Ground state of 5 logarithmic charges on the interval (−1, 3) beside 3 fixed charges

5 classical unit charges move on the interval (−1, 3), with the pair energy −ln|x − x′|. Each also has the energy U(x) = −ln|x + 1| − 5 ln|x| − (3/2) ln|x − 3|, from a charge 1 fixed at −1, a charge 5 fixed at 0 and a charge 3/2 fixed at 3. Find the lowest energy E₀, and how many charges lie on each side of 0.

Bounds, including the cost of any other n, are rounded outwards (lower ones down, upper ones up). Gaps come from the printed bounds.

With the order fixed, and the number n of charges left of 0, every term is convex, so the energy lies above its tangent plane and a stationary point is that sector's minimum. Following Stieltjes, let y = Π(x − x_i). The force on x_i from the other mobile charges is y″/(2y′), and must equal U′ = −1/(x + 1) − 5/x − (3/2)/(x − 3). So (x³ − 2x² − 3x)y″ + (15x² − 23x − 30)y′ vanishes at all 5 zeros of y, and is a multiple of y. The leading power fixes the factor as 95x + λ, with λ still free.

Moving 95xy to the left leaves a tridiagonal eigenvalue problem for λ:
1 ↦ −95x
x ↦ −80x² − 23x − 30
x² ↦ −63x³ − 50x² − 66x
x³ ↦ −44x⁴ − 81x³ − 108x²
x⁴ ↦ −23x⁵ − 116x⁴ − 156x³
x⁵ ↦ −155x⁵ − 210x⁴
The leading minors of λ minus this matrix, by the three-term recursion, are
λ
λ² + 23λ − 2850
λ³ + 73λ² − 6980λ − 142500
λ⁴ + 154λ³ − 7871λ² − 864372λ + 7848900
λ⁵ + 270λ⁴ + 3129λ³ − 2278480λ² − 44507532λ + 1888592400
λ⁶ + 425λ⁵ + 40149λ⁴ − 2537305λ³ − 359655002λ² − 835158300λ + 254821635000

The last has 6 real roots. Each gives a y with a different n, as isolating its zeros in interval arithmetic shows, so every sector is covered. Σx and E use the unrounded zeros.
λ | Σx | zeros | n | E, at least
−236.286 | −3.534 | −0.961, −0.873, −0.741, −0.575, −0.384 | 5 | 21.9923
−163.651 | −0.376 | −0.952, −0.842, −0.678, −0.469, 2.565 | 4 | 4.6698
−96.581 | 2.54 | −0.938, −0.795, −0.578, 2.159, 2.692 | 3 | −7.5824
−34.277 | 5.249 | −0.915, −0.713, 1.771, 2.351, 2.755 | 2 | −15.1461
24.48 | 7.803 | −0.867, 1.42, 1.997, 2.459, 2.794 | 1 | −18.192805
81.316 | 10.275 | 1.121, 1.662, 2.138, 2.532, 2.821 | 0 | −16.6481
Each sector attains its E, so −18.192805 ≤ E₀ ≤ −18.192804, with n = 1. Any other n costs at least 1.5 more. For n = 1, y ≈ x⁵ − 7.803x⁴ + 20.14x³ − 14.40x² − 13.78x + 16.89.

Cluster bounds, for comparison. Averaging over all subsets of m charges, E is 20/(m(m − 1)) times the mean energy of a subset in the weaker field tU, with t = (m − 1)/4. The same equation gives a subset's minimum. The last column is the gap per pair, relative to the unit coupling.
m | t | best positions | minimum | factor | lower bound | gap
2 | 1/4 | −0.864, 2.559 | −2.24078 | 10 | −22.408 | 42%
3 | 1/2 | −0.866, 1.875, 2.705 | −6.15927 | 10/3 | −20.531 | 23%
4 | 3/4 | −0.867, 1.581, 2.279, 2.763 | −11.50559 | 5/3 | −19.176 | 9.8%